Band minimum with Rashba spin–orbit coupling and a Zeeman term, in a rectangular lattice with plane group p2mg

A spin-½ particle in the infinite plane has H = p² + p₁σy − p₂σx + 0.2 σz + V, where p₁ and p₂ are the components of −i∇ along ∇x and across it (on the side of ∇y), and

V = 0.2 C₁ + 0.2 C₂ + 0.1 C₃
C₁ = cos y
C₂ = sin x sin y
C₃ = cos 2y

The coordinates are the phases bᵢ·r of the cell's reciprocal basis, so ∇² = ∂x² + 0.5∂y², with energies in units of ħ²b₁²/2m. Reciprocal vectors G = (h, j) have integer entries, and |G|² = h² + 0.5j². Bound its least energy E₁ over all Bloch vectors.

Bounds are rounded outwards (lower ones down, upper ones up), and squared distances are rounded up. Percentages come from the printed numbers.

Term by term V ≥ −(0.2×1 + 0.2×1 + 0.1×1) = −0.5, and subdividing the cell proves V ≥ v = −0.334. First bound E₀, the least energy of p² + V, whose eigenfunction is positive and so fully symmetric.

function | t = p² | mean square
f₁ = 1 | 0 | 1
f₂ = cos y | 0.5 | 1/2
f₃ = sin x sin y | 1.5 | 1/4
f₄ = cos 2y | 2 | 1/2
f₅ = sin x sin 2y | 3 | 1/4
f₆ = cos 3y | 4.5 | 1/2

C₁f₁ = f₂
C₂f₁ = f₃
C₃f₁ = f₄
Vf₁ = 0.2 f₂ + 0.2 f₃ + 0.1 f₄
C₁f₂ = (1/2) f₁ + (1/2) f₄
C₂f₂ = (1/2) f₅
C₃f₂ = (1/2) f₂ + (1/2) f₆
Vf₂ = 0.1 f₁ + 0.05 f₂ + 0.1 f₄ + 0.1 f₅ + 0.05 f₆

Orthogonal to f₁ and f₂, p² + V ≥ t + v ≥ 1.5 − 0.334 = 1.166. So E = −0.044 is a lower bound if the Schur complement of p² + V − E on f₁ and f₂ is nonnegative. Each other function lowers that by at most the product of its couplings over t + v − E, which leaves [[a, b], [b, c]], with
a = 0.044 − 0.01/1.21 − 0.005/1.71 ≥ 0.0328
c = 0.297 − 0.005/1.71 − 0.0025/2.71 − 0.00125/4.21 ≥ 0.2928
|b| = |0.1 − 0.005/1.71| ≤ 0.0971
As a > 0 and ac ≥ b², E₀ ≥ −0.044. From above, f₁ + u f₂ has energy (0.2 u + 0.275 u²)/(1 + 0.5 u²), and u = −0.34 gives E₀ ≤ −0.034. More functions give −0.0421 ≤ E₀ ≤ −0.0420.

Without V the least energy is min [p² − √(p² + 0.04)] = −0.29, so E₁ ≥ −0.624. Multiplying the minimizing spinor plane wave by that eigenfunction gives E₁ ≤ E₀ − 0.29 ≤ −0.332. Completing squares, H = (p₁ + 0.5σy)² + (p₂ − 0.5σx)² − 0.5 + 0.2σz + V. A gauge field, even a matrix one, can't bring the kinetic energy below that of the spinor's modulus, so this diamagnetic inequality gives E₁ ≥ E₀ − 0.5 − 0.2 ≥ −0.743. Or give a share s of p² to the spin terms and the rest to V, and add the two parts' least energies. These rows include the best of s = 0.1, 0.2, …, 0.9:

s | spin part ≥ | lattice part ≥ | E₁ ≥
0.6 | −0.441 | −0.081 | −0.522
0.8 | −0.345 | −0.115 | −0.460

V's symmetries, with the spin turned to match and time reversed for each reflection, leave 1/4 of the zone, a quadrilateral with corners Γ = (0, 0), Y = (0, 1/2), X = (1/2, 0) and S = (1/2, 1/2). Keep 86 spinor waves, and use H ≥ p² − |p| − 0.534 on the rest, with |p| ≥ |G| − max |k|, in a Schur complement at energy 0.4, to get a lower matrix. Cut the domain into cells, and let μ be the lower matrix's least eigenvalue at k, which is at most the lowest band there. For any point c, μ − |k − c|² is concave in k, so its least value at the corners bounds the whole cell. With rounded entries, eight triangles give E₁ ≥ −0.399:

corners | μ there | c | squared distance to c | least difference
Γ, Y, (1/4, 1/4) | −0.337, −0.365, −0.374 | (0.11, 0.31) | 0.061, 0.031, 0.022 | −0.398
Γ, (1/4, 0), (1/4, 1/4) | −0.337, −0.361, −0.374 | (0.17, 0.17) | 0.044, 0.021, 0.010 | −0.384
(1/4, 0), X, (1/4, 1/4) | −0.361, −0.367, −0.374 | (0.37, 0.13) | 0.023, 0.026, 0.022 | −0.396
(1/4, 1/4), Y, (1/4, 1/2) | −0.374, −0.365, −0.383 | (0.16, 0.41) | 0.021, 0.030, 0.013 | −0.396
(1/4, 1/4), (1/4, 1/2), (3/8, 3/8) | −0.374, −0.383, −0.385 | (0.31, 0.41) | 0.017, 0.008, 0.005 | −0.391
(1/4, 1/4), X, (1/2, 1/4) | −0.374, −0.367, −0.370 | (0.37, 0.14) | 0.021, 0.027, 0.023 | −0.395
(1/4, 1/4), (1/2, 1/4), S | −0.374, −0.370, −0.373 | (0.37, 0.37) | 0.022, 0.025, 0.026 | −0.399
(3/8, 3/8), (1/4, 1/2), S | −0.385, −0.383, −0.373 | (0.36, 0.5) | 0.009, 0.013, 0.020 | −0.396

Ritz's value at (11/32, 1/2), found by the bisection below, gives E₁ ≤ −0.386499. The slack is the distance to the best upper bound, as a share of E₀ − E₁ ≈ 0.344. Now bisect the worst cell repeatedly, each half keeping its parent's bound if that is better. Here the corner values and distances aren't rounded.

method | E₁ ≥ | slack | time
diamagnetic | −0.743 | 104% | –
sharing, s = 0.8 | −0.460 | 21% | –
two triangles | −0.450 | 18% | 11 ms
eight triangles | −0.3964 | 2.9% | 88 ms
30 triangles | −0.386587 | 0.026% | 0.3 s

So −0.386587 ≤ E₁ ≤ −0.386499. At Γ the band is at least −0.337, so the minimum isn't there. The spin terms gain between 1.18 and 1.19 times what they do without V. At other couplings:

spin–orbit terms times | E₀ − E₁ | without V | a near-best k
0.5 | [0.210, 0.211] | 0.200 | (0, 0)
1 | [0.344, 0.345] | 0.290 | (0.34, 0.50)
1.5 | [0.653, 0.654] | 0.580 | (0.34, 0.49)